Band bottom of a rhombohedral array of quantum dots with space group R3̄m

A particle in the infinite continuum has H = −∇²/(4π²) + V. The cell is spanned by two unit vectors 120° apart and a perpendicular one of length 3, with extra translations (2/3, 1/3, 1/3) and (1/3, 2/3, 2/3). With centres in fractional coordinates, V = −1 in balls of radius 0.2 centred at (0, 0, 7/30) and (0, 0, 23/30); and V = 0 elsewhere. Bound its least energy E₀.

Bounds are rounded outwards (lower ones down, upper ones up), and each term in a sum's upper bound is rounded up. Percentage widths come from the printed numbers.

The balls fill f = 6×(4π/3)×0.2³/(3×√3/2) ≈ 0.07739 of the cell. So ⟨V⟩ ≈ −0.07739, its variance is σ² ≈ 0.07140, and −1 ≤ E₀ ≤ −0.0773. Wave vectors are listed in the reciprocal basis, so exp(2πi G·r) is periodic for integers G = (h, j, l) with j + l − h divisible by 3, and |G|² = (4/3)[h² + hj + j² + (1/12)l²]. The ground state is periodic, and every wave but the constant has kinetic energy t = |G|² ≥ 1. Temple's bound is ⟨V⟩ − σ²/(1 − 1 − ⟨V⟩) ≥ −1.000, no better than min V. Capping all those t at 1 lowers H to 1 + V minus the projector on the constant. So E is a lower bound if 1 + V − E is positive, with harmonic mean at least 1. At E = −0.2782 that mean is 1/(0.07739/0.2782 + 0.92261/1.2782) ≈ 1.00001.

The Fourier coefficients are V(G) = V f F S, where F = 3(sin x − x cos x)/x³ at x = 2π|G| × radius, and S is the mean of exp(−2πi G·r) over the centres. Let w sum |V(G)|² over a set of equivalent G, so that by Parseval the w total σ². Off the constant, H ≥ t − 1, so by the Schur complement any E below 0 with Σ w/(t − 1 − E) ≤ ⟨V⟩ − E is a lower bound. Try E = −0.121, with F and w calculated from unrounded values:

G | count | t | x | F | S | w | w/(t − 0.879) ≤
(0, 0, 3) | 2 | 1 | 1.26 | 0.851 | −0.309 | 0.000828 | 0.00685
(1, 0, 1) | 6 | 13/9 | 1.51 | 0.790 | 0.105 | 0.000245 | 0.00044
(0, 1, 2) | 6 | 16/9 | 1.68 | 0.746 | −0.978 | 0.01913 | 0.02129
(1, 0, 4) | 6 | 28/9 | 2.22 | 0.587 | 0.914 | 0.01035 | 0.00464
(1, 1, 0) | 6 | 4 | 2.51 | 0.495 | 1 | 0.008816 | 0.00283
(0, 0, 6) | 2 | 4 | 2.51 | 0.495 | −0.809 | 0.00192 | 0.00062
(0, 1, 5) | 6 | 37/9 | 2.55 | 0.484 | 0.5 | 0.00211 | 0.00066
(1, 1, 3) | 12 | 5 | 2.81 | 0.403 | −0.309 | 0.00112 | 0.00028

The remaining 0.02688, or 38% of σ², has t ≥ 49/9 and adds at most 0.00589. The total, 0.04350, is under ⟨V⟩ − E ≥ 0.04361, so E₀ ≥ −0.121, which beats −0.2782.

In real space, cut out a ball of radius 0.351 around each dot, with a free (Neumann) wall, which can only lower the energy. These don't overlap, and H ≥ 0 between them. At E = −0.2167 the radial solution sin(qr)/r has q ≈ 5.561, no node, and u′/u ≈ −2.25 at r = 0.2. The outer solution, with decay rate 2.925 and no slope at the wall, has the lower value −2.26 there. Joined, they make a positive u with Hu ≥ Eu, so E₀ ≥ −0.2167, which is no better than −0.121.

Now keep all waves below t = Λ, and write [g] for a function's matrix in them. Schur's bound subtracts ([V²] − [V]²)/(Λ − 1 − E) from [V]. Capping the kinetic energy at Λ replaces [V] by [1/(Λ + V − E)]⁻¹ − Λ + E, since a positive g is at least [1/g]⁻¹. Either way, E is a lower bound if t plus that matrix has no eigenvalue below E.

waves | Λ | Ritz (upper) | Schur | capped | width/(⟨V⟩ − E₀) | time
1 | 1 | −0.07 | −0.31 | −0.28 | 790% | 7 ms
15 | 28/9 | −0.090 | −0.123 | −0.119 | 109% | 7 ms
53 | 52/9 | −0.1006 | −0.1096 | −0.1086 | 30% | 11 ms
139 | 12 | −0.1035 | −0.1057 | −0.1056 | 7.9% | 36 ms
405 | 208/9 | −0.10377 | −0.10462 | −0.10460 | 3.1% | 0.3 s
1009 | 385/9 | −0.10396 | −0.10429 | −0.10429 | 1.2% | 3.1 s

So −0.10429 ≤ E₀ ≤ −0.10396. The table's percentages take ⟨V⟩ − E₀ as 0.02657. From 139 waves on, the width falls about as Λ^−1.5. The Ritz state has kinetic energy 0.034, and 14% of its weight in the balls, which fill 7.7%.

Second-order perturbation theory has Σw/t ≈ 0.00083 + 0.00017 + 0.01076 + 0.00333 + 0.00220 + 0.00048 + 0.00051 + 0.00022, plus at most 0.00494. Its energy, in [−0.1009, −0.0958], is provably too high.

At other strengths:

V scaled by | ⟨V⟩ | capped, one wave | E₀ from 405 waves
−1 | 0.0774 | 0.0394 | [0.06080, 0.06120]
0.25 | −0.0193 | −0.0250 | [−0.02074, −0.02069]
1 | −0.0774 | −0.2782 | [−0.10460, −0.10377]
4 | −0.3096 | −3.0999 | [−1.232, −1.199]